NH₂⁸⁺ as an isosceles triangle with an apex of 120°: a lower bound from the local energy of a combination of Slater functions

An electron moves around these fixed nuclei, with positions (x, y, z) in bohr:
  1: charge 7 at (−0.001, 0, 0)
  2: charge 1 at (0.199, 0.346, 0)
  3: charge 1 at (0.199, −0.346, 0)
E is the ground-state energy. In atomic units, without the constant repulsion between the nuclei, H = −∇²/2 + V, where V is the sum over the nuclei of −(charge)/(distance from the nucleus). Write Δ for ∇².
A variational calculation with many Gaussians gives E ≈ −29.475 (computed). The task is to prove a lower bound without a basis set.

Terms that are alike share a coefficient, and are written as sums:
  Σ is over all the nuclei
  Σ_B is over nuclei 2 and 3
  Σ_K is over the pairs (1, 2) and (1, 3), 0.40 apart
  Σ_L is over the pair (2, 3), 0.69 apart
  Σ_T is over the triple (1, 2, 3)
Inside a sum, a, b and d are the electron's distances from the first, second and third nucleus. So |∇a| = 1 and Δa = 2/a, and c = ∇a·∇b is the cosine of the angle between the directions to the two nuclei. Also r² = x² + y² + z².

For a positive function P, which may have cusps but no kink across a surface, the local energy of φ = P is
  W = Hφ/φ = V − ΔP/(2P).
For any state ψ, integration by parts gives ⟨ψ|H − W|ψ⟩ = ∫|∇ψ − ψ∇φ/φ|²/2 ≥ 0, so E ≥ inf W (Barta's inequality). If P is a linear combination of fixed functions, W ≥ a given bound is one linear constraint on the coefficients for each point, so the best bound comes from linear programs, and needs no integrals. Only a few constraints are active. Adding a multiple of f to P changes W at the rate ((V − W)f − Δf/2)/P. The sum of these rates, weighted by the active constraints' Lagrange multipliers, is the rate at which the best bound starts to change, so it gives the coefficient's sign. The exception is an f that outgrows P far away, as a negative coefficient would then make P negative. Limits are for ε → 0⁺. Where W diverges, the constraint is that its leading coefficient is not negative, and the rates are those of that coefficient. The rates use the printed coefficients. Multipliers and optimized values are only computed. The multipliers add up to 1, apart from those where W diverges, and negligible ones are left out. “Proved” means that P > 0 and W ≥ the bound were verified for all configurations by interval arithmetic on boxes, with 1/r as a coordinate far away, and with each pole bounded through its coefficient. Proved bounds are rounded down, and the gaps and their percentages come from the bounds and E as printed.

Far away, W tends to −k²/2 if P falls off as exp(−kr), so the bound can only approach E if k ≤ √(−2E) ≈ 7.68. Start with equal orbitals on all the nuclei, P = Σ(exp(−7.3a)). At a nucleus, W has a pole with coefficient 7.3/P minus the charge. For one nucleus of each kind:
  nucleus 1: P ≈ 1.108, coefficient −0.412
  nucleus 2: P ≈ 1.060, coefficient 5.887
A negative pole leaves W unbounded below, so this gives no bound.

Each new term comes from a scan of simple ones, with exponents and constants sized from the variational calculation. Every candidate in turn is added, with all the coefficients roughly optimized, and is set aside if that fails or makes them very large. One of the rest is picked by how close its bound comes to the computed E, with a penalty for a long formula. The other candidates shown are sampled afterwards, favouring those that gain, but leaving out any that beat it or nearly tie. Pairs of the candidates shown are tried too, though some may be skipped. A pair is kept only if it looks clearly better than those tried that include the term picked and have no tiny coefficient. The search also tries dropping a term that it added earlier. These tries are reported only when they are adopted.

Round 1. About 80 candidates are tried for a term βf, including these:
  f = Σ_B(exp(−7.3a)), Δf = Σ_B((53.29 − 14.6/a) exp(−7.3a)).
  f = Σ_L(exp(−5a − 5b)), Δf = Σ_L((−10/a − 10/b + 50 + 50c) exp(−5a − 5b)).
  f = exp(−7.3√(0.03 + r²)), Δf = (53.29r²/(0.03 + r²) + 7.3r²/((0.03 + r²)√(0.03 + r²)) − 21.9/√(0.03 + r²)) exp(−7.3√(0.03 + r²)).
  f = exp(−7.3√(0.1 + r²)), Δf = (53.29r²/(0.1 + r²) + 7.3r²/((0.1 + r²)√(0.1 + r²)) − 21.9/√(0.1 + r²)) exp(−7.3√(0.1 + r²)).
With all the coefficients optimized again:
  f | best β | bound
  Σ_B(exp(−7.3a)) | −0.93 | −32.2
  Σ_L(exp(−5a − 5b)) | −3.6 | −51.1
  exp(−7.3√(0.03 + r²)) | −0.23 | −42.4
  exp(−7.3√(0.1 + r²)) | −0.66 | −41.0
Keep Σ_B(exp(−7.3a)), so that P = Σ(exp(−7.3a)) + β Σ_B(exp(−7.3a)).
With β = −0.93, E ≥ −32.3 is proved, which leaves a gap of 2.8 to the computed E.
At the optimum, the active constraint is:
  (1) (0.131, 0.163, 0), 0.20 from nucleus 2: multiplier 1

Round 2. About 80 candidates are tried for a term γf, including these:
  f = x² exp(−7.3√(0.03 + r²))/(0.03 + r²), Δf = (2/(0.03 + r²) − 51.1x²/((0.03 + r²)√(0.03 + r²)) − 14x²/(0.03 + r²)² + 53.29r²x²/(0.03 + r²)² + 36.5r²x²/((0.03 + r²)²√(0.03 + r²)) + 8r²x²/(0.03 + r²)³) exp(−7.3√(0.03 + r²)).
  f = Σ_B(a² exp(−10a)), Δf = Σ_B((6 − 60a + 100a²) exp(−10a)).
  f = Σ_K(exp(−5.84a − 1.46b)), Δf = Σ_K((−11.68/a − 2.92/b + 2.1316(17 + 8c)) exp(−5.84a − 1.46b)).
  f = x² exp(−10√(0.03 + r²)), Δf = (2 + 100r²x²/(0.03 + r²) + 10r²x²/((0.03 + r²)√(0.03 + r²)) − 70x²/√(0.03 + r²)) exp(−10√(0.03 + r²)).
  f = Σ_T(exp(−2.5a − 2.5b − 2.5d)).
  f = Σ_L(ab exp(−3.65a − 3.65b)), Δf = Σ_L((2a/b + 2b/a − 7.3a(2 + c) − 7.3b(2 + c) + 2c + 26.645ab(1 + c)) exp(−3.65a − 3.65b)). It outgrows P far away, so γ ≥ 0.
With all the coefficients optimized again:
  f | rate at (1) | best γ | bound
  x² exp(−7.3√(0.03 + r²))/(0.03 + r²) | 4.7 | 0.023 | −32.19
  Σ_B(a² exp(−10a)) | 0.31 | 2.3 | −31.67
  Σ_K(exp(−5.84a − 1.46b)) | 15 | 0.21 | −29.94
  x² exp(−10√(0.03 + r²)) | 0.11 | no gain (meaning under about 1% of what is left to gain)
  Σ_T(exp(−2.5a − 2.5b − 2.5d)) | 8.2 | 0.38 | −30.15
  Σ_L(ab exp(−3.65a − 3.65b)) | −0.069 | no gain
Keep Σ_K(exp(−5.84a − 1.46b)), so that P = Σ(exp(−7.3a)) + β Σ_B(exp(−7.3a)) + γ Σ_K(exp(−5.84a − 1.46b)).
With γ = 0.207 and β = −0.975, E ≥ −29.95 is proved, which leaves a gap of 0.48.
At the optimum, the active constraints are:
  (1) (0.236, 0.147, 0), 0.20 from nucleus 2: multiplier 0.67
  (2) (−0.05, 0, 0), 0.049 from nucleus 1: multiplier 0.33

Round 3. About 70 candidates are tried for a term δf, including these:
  f = Σ_L(ab exp(−3.65a − 3.65b)). It outgrows P far away, so δ ≥ 0.
  f = Σ_K((a − b) exp(−7.3a)), Δf = Σ_K((2/a − 14.6(a − b)/a − 2/b + 14.6(c − 1) + 53.29(a − b)) exp(−7.3a)).
  f = Σ_K((a² − b²) exp(−10a)), Δf = Σ_K((−60a + 20b²/a + 100a² − 100b² + 40bc) exp(−10a)).
  f = Σ_L(exp(−5.84a − 1.46b) + exp(−1.46a − 5.84b)), Δf = Σ_L((−11.68/a − 2.92/b + 2.1316(17 + 8c)) exp(−5.84a − 1.46b) + (−2.92/a − 11.68/b + 2.1316(17 + 8c)) exp(−1.46a − 5.84b)).
  f = Σ_K((a² − b²) exp(−20a)), Δf = Σ_K((−120a + 40b²/a + 400a² − 400b² + 80bc) exp(−20a)).
  f = r² exp(−7.3√(0.03 + r²)), Δf = (6 + 53.29r⁴/(0.03 + r²) + 7.3r⁴/((0.03 + r²)√(0.03 + r²)) − 51.1r²/√(0.03 + r²)) exp(−7.3√(0.03 + r²)). It outgrows P far away, so δ ≥ 0.
  f = Σ_T((a + b + d) exp(−2.5a − 2.5b − 2.5d)).
With all the coefficients optimized again:
  f | rates at (1), (2) | weighted sum | best δ | bound
  Σ_L(ab exp(−3.65a − 3.65b)) | 0.20, −1.0 | −0.20 | no gain
  Σ_K((a − b) exp(−7.3a)) | 9.2, −27 | −2.7 | −0.15 | −29.763
  Σ_K((a² − b²) exp(−10a)) | 2.9, −15 | −3.0 | −0.093 | −29.755
  Σ_L(exp(−5.84a − 1.46b) + exp(−1.46a − 5.84b)) | 17, −12 | 7.4 | 0.084 | −29.779
  Σ_K((a² − b²) exp(−20a)) | 0.62, −21 | −6.5 | −0.022 | −29.901
  r² exp(−7.3√(0.03 + r²)) | 0.37, −0.91 | −0.052 | no gain
  Σ_T((a + b + d) exp(−2.5a − 2.5b − 2.5d)) | 5.7, −9.2 | 0.78 | 0.016 | −29.936
Keep Σ_K((a² − b²) exp(−10a)), so that P = Σ(exp(−7.3a)) + β Σ_B(exp(−7.3a)) + γ Σ_K(exp(−5.84a − 1.46b)) + δ Σ_K((a² − b²) exp(−10a)).
With δ = −0.09, γ = 0.28 and β = −0.9845, E ≥ −29.76 is proved, which leaves a gap of 0.29.
At the optimum, the active constraints are:
  (1) (0, 0, 0.09), 0.090 from nucleus 1: multiplier 0.64
  (2) (0.27, 0.16, 0), 0.20 from nucleus 2: multiplier 0.36

Round 4. So far k = 7.3. Try other values in P = Σ(exp(−ka)) + β Σ_B(exp(−ka)) + γ Σ_K(exp(−0.8ka − 0.2kb)) + δ Σ_K((a² − b²) exp(−10a)), optimizing the coefficients for each:
  k = 5.5: −39.047
  k = 6.1: set aside (meaning that the optimization failed, or made a coefficient far larger)
  k = 6.6: −33.540
  k = 7.2: −30.122
  k = 7.3: −29.755
  k = 7.6: −30.491
So k stays at 7.3.

Round 5. About 70 candidates are tried for a term ηf, including these:
  f = Σ_L(exp(−3.65a − 3.65b)/(a + b)), Δf = Σ_L((−7.3/(a(a + b)) − 7.3/(b(a + b)) + 26.645(1 + c)/(a + b) − 2/(a(a + b)²) − 2/(b(a + b)²) + 14.6(1 + c)/(a + b)² + 4(1 + c)/(a + b)³) exp(−3.65a − 3.65b)).
  f = Σ_L(exp(−7.3b)/(0.2 + a) + exp(−7.3a)/(0.2 + b)), Δf = Σ_L((−14.6/(a(0.2 + b)) + 53.29/(0.2 + b) − 2/(b(0.2 + b)²) + 14.6c/(0.2 + b)² + 2/(0.2 + b)³) exp(−7.3a) + (−14.6/(b(0.2 + a)) + 53.29/(0.2 + a) − 2/(a(0.2 + a)²) + 14.6c/(0.2 + a)² + 2/(0.2 + a)³) exp(−7.3b)).
  f = Σ_B(a² exp(−10a)).
  f = y² exp(−7.3√(0.03 + r²))/(0.03 + r²), Δf = (2/(0.03 + r²) − 51.1y²/((0.03 + r²)√(0.03 + r²)) − 14y²/(0.03 + r²)² + 53.29r²y²/(0.03 + r²)² + 36.5r²y²/((0.03 + r²)²√(0.03 + r²)) + 8r²y²/(0.03 + r²)³) exp(−7.3√(0.03 + r²)).
  f = Σ_L(exp(−7.3b)/(0.5 + a) + exp(−7.3a)/(0.5 + b)), Δf = Σ_L((−14.6/(a(0.5 + b)) + 53.29/(0.5 + b) − 2/(b(0.5 + b)²) + 14.6c/(0.5 + b)² + 2/(0.5 + b)³) exp(−7.3a) + (−14.6/(b(0.5 + a)) + 53.29/(0.5 + a) − 2/(a(0.5 + a)²) + 14.6c/(0.5 + a)² + 2/(0.5 + a)³) exp(−7.3b)).
With all the coefficients optimized again:
  f | rates at (1), (2) | weighted sum | best η | bound
  Σ_L(exp(−3.65a − 3.65b)/(a + b)) | −3.8, 21 | 5.1 | 0.014 | −29.710
  Σ_L(exp(−7.3b)/(0.2 + a) + exp(−7.3a)/(0.2 + b)) | −13, 46 | 8.2 | 0.0088 | −29.701
  Σ_B(a² exp(−10a)) | −0.37, 0.84 | 0.066 | no gain
  y² exp(−7.3√(0.03 + r²))/(0.03 + r²) | −8.8, 0.36 | −5.5 | −0.017 | −29.671
  Σ_L(exp(−7.3b)/(0.5 + a) + exp(−7.3a)/(0.5 + b)) | −8.8, 26 | 3.7 | 0.021 | −29.701
Keep y² exp(−7.3√(0.03 + r²))/(0.03 + r²), so that P = Σ(exp(−7.3a)) + β Σ_B(exp(−7.3a)) + γ Σ_K(exp(−5.84a − 1.46b)) + δ Σ_K((a² − b²) exp(−10a)) + ηy² exp(−7.3√(0.03 + r²))/(0.03 + r²).
With η = −0.017, δ = −0.12, γ = 0.305 and β = −0.984, E ≥ −29.678 is proved, which leaves a gap of 0.20.

In all, P = Σ(exp(−7.3a)) − 0.984 Σ_B(exp(−7.3a)) + 0.305 Σ_K(exp(−5.84a − 1.46b)) − 0.12 Σ_K((a² − b²) exp(−10a)) − 0.017y² exp(−7.3√(0.03 + r²))/(0.03 + r²)
gives E ≥ −29.678. The gap is 0.69% of the binding energy, −E.